9 repelling beads joined by 12 springs

Classical beads a to i move in three dimensions. Each of the springs ab, ai, bc, bi, cd, ce, de, ef, fg, fh, gh, hi has the energy r²/2, and each of the 36 pairs of beads adds 1/r³, r being their distance. Springs can cross. Enclose the lowest energy E₀.

Bounds are rounded outwards (lower ones down, upper ones up), the best c down, and energies in other dimensions up. Gaps come from the printed bounds.

For any w > 0, 1/r³ ≥ m(w) − wr²/2 with m = (5/2)(w/3)^(3/5), and equality at w = 3/r⁵. Giving each pair a weight w leaves Σ m(w) plus a quadratic form in the positions, with the matrix Ω = L − L(w), where L is the springs' graph Laplacian and L(w) that of the weights. So Ω ⪰ 0 proves E₀ ≥ Σ m(w).

Equal weights. The degrees are 2, 3, 3, 2, 3, 3, 2, 3, 3, and det(λ − L) = λ(λ − 3)³(λ − 5)(λ² − 5λ + 3)². Its lowest nonzero root, 0.6972, must cover the eigenvalue 9w of L(w), so w = 0.07746 (rounded down) and E₀ ≥ 10.03.

Paths. There are 12, 12, 12 pairs at graph distances D = 1, 2, 3. Try w = c/D⁵. By Cauchy–Schwarz a pair's r² is at most D times the sum of r² along a shortest path, so it loads each spring there by c/D⁴, shared equally among such paths. The loads, divided by c, are
bc ef hi: 1 + 4/16 + (9/2)/81 = 1.3056
bi ce fh: 1 + 2/16 + (7/2)/81 = 1.1682
ab ai cd de fg gh: 1 + 1/16 + 2/81 = 1.0872
Loads up to 1 keep Ω ⪰ 0, so c ≈ 0.766. The unrounded c gives m ≈ 1.1020, 0.1378, 0.0408 and E₀ ≥ 15.36. Testing Ω directly allows c = 0.8476, for 16.32.

Free weights. E is convex in the Gram matrix of the beads, so its minimum in 8 dimensions is easy to find, and its unrounded distances give the best w, here rounded down.
pairs | D | r | w | m
ab ai cd de fg gh | 1 | 1.267 | 0.919 | 1.22930
bc ef hi | 1 | 1.346 | 0.679 | 1.02515
bi ce fh | 1 | 1.305 | 0.793 | 1.12520
ac ah bd df eg gi | 2 | 2.613 | 0.0246 | 0.14003
be bh cf ci eh fi | 2 | 2.296 | 0.047 | 0.20650
ad ag dg | 3 | 3.879 | 0.00341 | 0.04279
ae af bg cg dh di | 3 | 3.448 | 0.00615 | 0.06095
bf ch ei | 3 | 2.651 | 0.0229 | 0.13414
Ω has the diagonal 0.094, 0.461, 0.461, 0.094, 0.461, 0.461, 0.094, 0.461, 0.461, and exact elimination finds only the positive pivots 0.09, 0.391, 0.225, 0.08, 0.102, 0.005, 0.07, 0.003. So E₀ ≥ 16.8025. Weights of 14 digits (0.01 s) give 16.808918, and with the best of 150 descents in 3D,
16.808918 ≤ E₀ ≤ 16.808919.

Relative to the upper bound, the gap is 40% with equal weights, 8.6% with paths, 2.9% with the best c and under 0.0001% with free weights. The relaxed optimum spans 2 dimensions (numerically), with Σx² = 12.8, 12.8 along its principal axes. In a ground state the form ½ Σ Ω_ij x_i·x_j of the 14-digit weights can't exceed their gap, 1×10⁻⁶. Past its lowest 3, the eigenvalues of that Ω exceed 0.15, so the squared distances from a plane sum to at most 2×10⁻⁵. In 1D the best found is 36.715.